Casimir bounds for spins 1 and 5/2 on an elongated square pyramid

Sites 1, 2, 3, 4 have spin s = 1; sites 5…9 have spin s = 5/2. H = Σ J Sᵢ·Sⱼ over 16 bonds:
J = 2 on 5–6, 5–8, 6–7, 7–8
J = 1 on 1–2, 1–4, 1–5, 1–9, 2–3, 2–6, 2–9, 3–4, 3–7, 3–9, 4–8, 4–9
Bound E₀, the lowest of its 629,856 energies, by splitting H into solvable pieces.

Bounds are rounded outwards (lower ones down, upper ones up). Gaps, the slack and its shares come from the printed numbers.

If H is a sum of pieces, E₀ is at least the sum of their lowest eigenvalues. S(A) sums the spins on the sites A, so S(A)² = Σ s(s+1) + 2Σ Sᵢ·Sⱼ. Two such spins of sizes a and b, coupled to c (written a ⊗ b → c), have S(A)·S(B) = [c(c+1) − a(a+1) − b(b+1)]/2. Images are under the 8 symmetries generated by (2 4)(6 8) and (1 2)(3 4)(5 6)(7 8).

Minimizing each bond, E₀ ≥ −4×1×(1 + 1) − 8×1×(5/2 + 1) − 4×2×(5/2)×(5/2 + 1) = −106. That would need S₅·S(1,6,8) = −3.5 − 2×8.75 = −21, below its minimum −17.5.

A star is a site with some of its neighbours. A linear program shares the couplings among stars:
  0.5 S₉·S(1,2,3,4) ≥ −0.5×(5/2)×(4 + 1) = −6.25
  0.5 S₁·S(2,4,9) ≥ −0.5×1×(9/2 + 1) = −2.75; likewise S₂·S(1,3,9), S₃·S(2,4,9) and S₄·S(1,3,9)
  S₅·S(1,6,8) ≥ −(5/2)×(6 + 1) = −17.5; likewise S₆·S(2,5,7), S₇·S(3,6,8) and S₈·S(4,5,7)
Pairs in several pieces get their full J: 2×0.5 = 1 on 1–2, 1–9; 2×1 = 2 on 5–6 (and pairs equivalent by symmetry). So E₀ ≥ −6.25 − 4×2.75 − 4×17.5 = −87.25. No weights do better: ⟨Sᵢ·Sⱼ⟩ = −1.1875 on 1–2, 1–4, 2–3, 3–4; −2.5 on 1–5, 2–6, 3–7, 4–8; −3.125 on 1–9, 2–9, 3–9, 4–9; −7.5 on 5–6, 5–8, 6–7, 7–8 obeys all such inequalities at this energy. But it makes S(1,2,9)² = 12.75 + 2×(−1.1875 − 2×3.125) = −2.125, below its minimum 0.75.

Adding triangles:
  S₅·S(1,6,8) ≥ −(5/2)×(6 + 1) = −17.5; likewise S₆·S(2,5,7), S₇·S(3,6,8) and S₈·S(4,5,7)
  0.25 S₁·S(2,4) ≥ −0.25×1×(2 + 1) = −0.75; likewise S₂·S(1,3), S₃·S(2,4) and S₄·S(1,3)
  0.25 S(1,2,9)² ≥ 0.25×(1/2)×(3/2) = 0.1875; likewise S(1,4,9)², S(2,3,9)² and S(3,4,9)²
Pairs in several pieces get their full J: 0.5 + 2×0.25 = 1 on 1–2; 2×0.5 = 1 on 1–9; 2×1 = 2 on 5–6 (and pairs equivalent by symmetry). Subtract the squares' s(s+1) terms, 1×8.75 + 2×2 = 12.75. So E₀ ≥ −4×17.5 − 4×0.75 + 4×0.1875 − 12.75 = −85. Bicliques such as S(1,3)·S(2,4,9) gain nothing.

S(A)², S(B)² and S(A)·S(B) commute, so mixed pieces are solvable too, bonded or not:
  0.5 S(1,2,3,4,9)² ≥ 0.5×(1/2)×(3/2) = 0.375
  S₅·S(1,6,8) ≥ −(5/2)×(6 + 1) = −17.5; likewise S₆·S(2,5,7), S₇·S(3,6,8) and S₈·S(4,5,7)
  −S₁·S₃ ≥ −1×1 = −1; likewise S₂·S₄
Pairs in several pieces get their full J: 1 − 1 = 0 on 1–3; 2×1 = 2 on 5–6 (and pairs equivalent by symmetry). Subtract the squares' s(s+1) terms, 2×2 + 0.5×8.75 = 8.375. So E₀ ≥ 0.375 − 4×17.5 − 2×1 − 8.375 = −80.

Any state's mean energy bounds E₀ from above. A collinear state with 2, 4, 5, 7 down frustrates 1–9, 3–9 and gives −4×12.5 − 6×2.5 − 4×1 + 2×2.5 = −64. In a coupled state Sᵢ acts as gᵢS(A) (projection theorem), with g = 1 at first. Joining A to B adds the energy K times the product S(A)·S(B), where K = Σ J gᵢgⱼ over the bonds between them:
  Align S(1,3) to 2: g = 1/2.
  Align S(2,4,5,7) to 7: g = 1/7 for s = 1 and 5/14 for s = 5/2.
  Align S(6,8) to 5: g = 1/2.
  S(2,4,5,7) with S(6,8), 7 ⊗ 5 → 2: product (6 − 56 − 30)/2 = −40, K = 2×1×(1/7)×(1/2) + 4×2×(5/14)×(1/2) = 11/7, energy −440/7; g scales by (56 − 40)/6 = 8/3 and −5/3.
  S(1,3) with S(2,4…8), 2 ⊗ 2 → 1: product (2 − 6 − 6)/2 = −5, K = 4×1×(8/21)×(1/2) + 2×1×(1/2)×(20/21) = 12/7, energy −60/7; g scales by 1/2 and 1/2.
  S(1…8) with S₉, 1 ⊗ 5/2 → 3/2: product (3.75 − 2 − 8.75)/2 = −3.5, K = 2×1×(1/4) + 2×1×(4/21) = 37/42, energy −37/12.
So E₀ ≤ −440/7 − 60/7 − 37/12 = −6259/84, with S = 3/2.

method | certified E₀ | relative gap to −76.809
16 bonds | ≥ −106.000 | 38%
+ 71 stars | ≥ −87.250 | 14%
+ 4 triangles | ≥ −85.000 | 11%
+ 12 bicliques | ≥ −85.000 | 11%
7 pieces as above | ≥ −80.000 | 4.2%
best mixed pieces found (0.2 s) | ≥ −79.745 | 3.8%
SDP, ⟨O†O⟩ ≥ 0 for O linear in the spins (9 moments, <0.1 s) | ≥ −97.631 | 27%
SDP, O quadratic (125 moments, <0.1 s) | ≥ −77.126 | 0.41%
collinear | ≤ −64.000 | 17%
coupled | ≤ −74.511 | 3.0%
matrix-product state (72 multiplets kept, S = 1/2, 0.5 s) | ≤ −76.809 | 0

Uncertified ⟨Sᵢ·Sⱼ⟩, averaged over images, in the matrix-product state (coupled state in brackets): −0.60 (−0.95) on 1–2, −2.28 (−2.62) on 1–5, −1.72 (−0.77) on 1–9, −7.30 (−7.14) on 5–6. The last split's slack, −76.809 + 80 = 3.191, divides among its pieces by how far their means in that state (from unrounded correlations) exceed their minima:
piece | mean | minimum | share with images
S₅·S(1,6,8) | −16.88 | −17.5 | 78%
0.5 S(1,2,3,4,9)² | 1.05 | 0.375 | 21%
−S₁·S₃ | −0.984 | −1 | 1%